NH₂⁸⁺ as a symmetric line: a lower bound from the local energy, built term by term

An electron moves around these fixed nuclei, with positions (x, y, z) in bohr:
  1: charge 7 at (0, 0, 0)
  2: charge 1 at (0, 0, 0.6)
  3: charge 1 at (0, 0, −0.6)
E is the ground-state energy. In atomic units, without the constant repulsion between the nuclei, H = −∇²/2 + V, where V is the sum over the nuclei of −(charge)/(distance from the nucleus). Write Δ for ∇².
A variational calculation with many Gaussians gives E ≈ −27.834 (computed). The task is to prove a lower bound without a basis set.

Terms that are alike share a coefficient, and are written as sums:
  Σ is over all the nuclei
  Σ_A is over nucleus 1
  Σ_B is over nuclei 2 and 3
  Σ_K is over the pairs (1, 2) and (1, 3), 0.60 apart
  Σ_L is over the pair (2, 3), 1.2 apart
Inside a sum, a is the electron's distance from the first nucleus and b from the second. So |∇a| = 1 and Δa = 2/a, and c = ∇a·∇b is the cosine of the angle between the directions to the two nuclei. Also r² = x² + y² + z².

The local energy of φ = exp(−S) is
  W = Hφ/φ = V + ΔS/2 − |∇S|²/2.
For any state ψ, integration by parts gives ⟨ψ|H − W|ψ⟩ = ∫|∇ψ − ψ∇φ/φ|²/2 ≥ 0, so E ≥ inf W (Barta's inequality). Here S must be finite inside the region. It may have cusps, but no kink across a surface, which would add a delta function to W. W is concave in the coefficients of S, so optimizing them is a convex problem with one constraint for each configuration, and only a few constraints are active. Adding a multiple of f to S changes W at the rate Δf/2 − ∇S·∇f. It can raise the best bound by at most its coefficient times the sum of these rates, weighted by the active constraints' Lagrange multipliers. Limits are for ε → 0⁺. Where W diverges, the constraint is that its leading coefficient is not negative, and the rates are those of that coefficient. The rates use the printed coefficients. Multipliers and optimized values are only computed. The multipliers add up to 1, apart from those where W diverges, and negligible ones are left out. “Proved” means that W ≥ the bound was verified for all configurations by interval arithmetic on boxes, with 1/r as a coordinate far away, and with each pole bounded through its coefficient. Proved bounds are rounded down, and the gaps and their percentages come from the bounds and E as printed.

Start with S = α Σ_A(a) + β Σ_B(a), a product of orbitals on all the nuclei. W's poles at the nuclei must not be negative, so α ≥ 7 and β ≥ 1. But far away all the ∇a are parallel, so |∇S|² tends to at least 81, and the best bound is only −81/2. S needs each cusp only near its own nucleus.

Each new term comes from a scan of simple ones, with additive constants sized from the variational calculation. Every candidate in turn is added, with all the coefficients roughly optimized, and one is picked by how close its bound comes to the computed E, with a penalty for a long formula. The other candidates shown are sampled afterwards, favouring those that gain, but leaving out any that beat it or nearly tie. Pairs of the candidates shown are tried too, though some may be skipped. A pair is kept only if it looks clearly better than those tried that include the term picked and have no tiny coefficient. These tries are reported only when they are adopted.

Round 1. About 130 candidates are tried for a term γf, including these:
  f = ln(1.5 Σ_A(exp(−8a)) + Σ_B(exp(−8a))).
  f = Σ_L(1/(a + b)), Δf = Σ_L(−2/(a(a + b)²) − 2/(b(a + b)²) + 4(1 + c)/(a + b)³).
  f = 1/Σ(1/(1 + a)), for which, with m for the sum, ∇m = Σ((−1/(1 + a)²)∇a), Δm = Σ(2/(1 + a)³ − 2/(a(1 + a)²)) and Δf = 2|∇m|²/m³ − Δm/m².
  f = Σ_K(1/(a + b)), Δf = Σ_K(−2/(a(a + b)²) − 2/(b(a + b)²) + 4(1 + c)/(a + b)³).
  f = ln(30 Σ_A(exp(−4a)) + Σ_B(exp(−4a))).
  f = Σ_A(a²/(0.5 + a)), Δf = Σ_A(6/(0.5 + a) − 6a/(0.5 + a)² + 2a²/(0.5 + a)³).
With all the coefficients optimized again:
  f | best γ | bound
  ln(1.5 Σ_A(exp(−8a)) + Σ_B(exp(−8a))) | −0.11 | −28.20
  Σ_L(1/(a + b)) | −0.00084 | −40.49
  1/Σ(1/(1 + a)) | 6.5 | −28.80
  Σ_K(1/(a + b)) | −0.37 | −32.75
  ln(30 Σ_A(exp(−4a)) + Σ_B(exp(−4a))) | −1.2 | −27.89
  Σ_A(a²/(0.5 + a)) | −2.6 | −30.44
Keep ln(30 Σ_A(exp(−4a)) + Σ_B(exp(−4a))), so that S = α Σ_A(a) + β Σ_B(a) + γ ln(30 Σ_A(exp(−4a)) + Σ_B(exp(−4a))).
With γ = −1.2, β = 0.075 and α = 2.229, E ≥ −27.894 is proved, which leaves a gap of 0.060 to the computed E.
At the optimum, the active constraints are:
  (1) (0.17, 0, 0.21), 0.27 from nucleus 1: multiplier 0.52
  (2) (0.17, 0, 0), 0.17 from nucleus 1: multiplier 0.48
  (3) (ε, 0, 0), on nucleus 1: εW → α − 3.98γ − 7 (to three digits), multiplier 2.2

Round 2. About 120 candidates are tried for a term δf, including these:
  f = Σ_L((a − b)²/(a + b)²), Δf = Σ_L(4(a − b)/(a(a + b)²) − 4(a − b)/(b(a + b)²) + 4(1 − c)/(a + b)² − 4(a − b)²/(a(a + b)³) − 4(a − b)²/(b(a + b)³) + 12(1 + c)(a − b)²/(a + b)⁴).
  f = Σ_K(ab/(a + b)), Δf = Σ_K(2a/(b(a + b)) + 2b/(a(a + b)) + 2c/(a + b) − 2a(2 + c)/(a + b)² − 2b(2 + c)/(a + b)² + 4ab(1 + c)/(a + b)³).
  f = Σ_L(ln(a + b)), Δf = Σ_L(2/(a(a + b)) + 2/(b(a + b)) − 2(1 + c)/(a + b)²).
  f = Σ_L(1/(a + b)).
  f = Σ_K(a/(0.5 + b)), Δf = Σ_K(2/(a(0.5 + b)) − 2a/(b(0.5 + b)²) − 2c/(0.5 + b)² + 2a/(0.5 + b)³).
  f = Σ_K((a − b)²), Δf = Σ_K(12 − 4a/b − 4b/a − 4c).
  f = 1/Σ(1/(0.1 + a)), for which, with m for the sum, ∇m = Σ((−1/(0.1 + a)²)∇a), Δm = Σ(2/(0.1 + a)³ − 2/(a(0.1 + a)²)) and Δf = 2|∇m|²/m³ − Δm/m².
With all the coefficients optimized again:
  f | rates at (1), (2), (3) | weighted sum | best δ | bound
  Σ_L((a − b)²/(a + b)²) | −3.0, 2.4, 0 | −0.41 | −0.0059 | −27.891
  Σ_K(ab/(a + b)) | −3.9, −2.9, 2.0 | 0.98 | 0.016 | −27.885
  Σ_L(ln(a + b)) | 0.31, −0.60, 0 | −0.13 | −0.17 | −27.875
  Σ_L(1/(a + b)) | −0.16, 0.56, 0 | 0.19 | 0.15 | −27.870
  Σ_K(a/(0.5 + b)) | −6.41, −2.15, 1.82 | −0.36 | −0.13 | −27.862
  Σ_K((a − b)²) | 4.0, 4.4, −2.4 | −1.1 | −0.0084 | −27.888
  1/Σ(1/(0.1 + a)) | −0.88, −0.94, 0.60 | 0.41 | 0.046 | −27.883
Keep Σ_K(a/(0.5 + b)), so that S = α Σ_A(a) + β Σ_B(a) + γ ln(30 Σ_A(exp(−4a)) + Σ_B(exp(−4a))) + δ Σ_K(a/(0.5 + b)).
With δ = −0.13, γ = −1, β = 0.0475 and α = 3.2605, E ≥ −27.863 is proved, which leaves a gap of 0.029.

In all, S = 3.2605 Σ_A(a) + 0.0475 Σ_B(a) − ln(30 Σ_A(exp(−4a)) + Σ_B(exp(−4a))) − 0.13 Σ_K(a/(0.5 + b))
gives E ≥ −27.863. The gap is 0.10% of the binding energy, −E.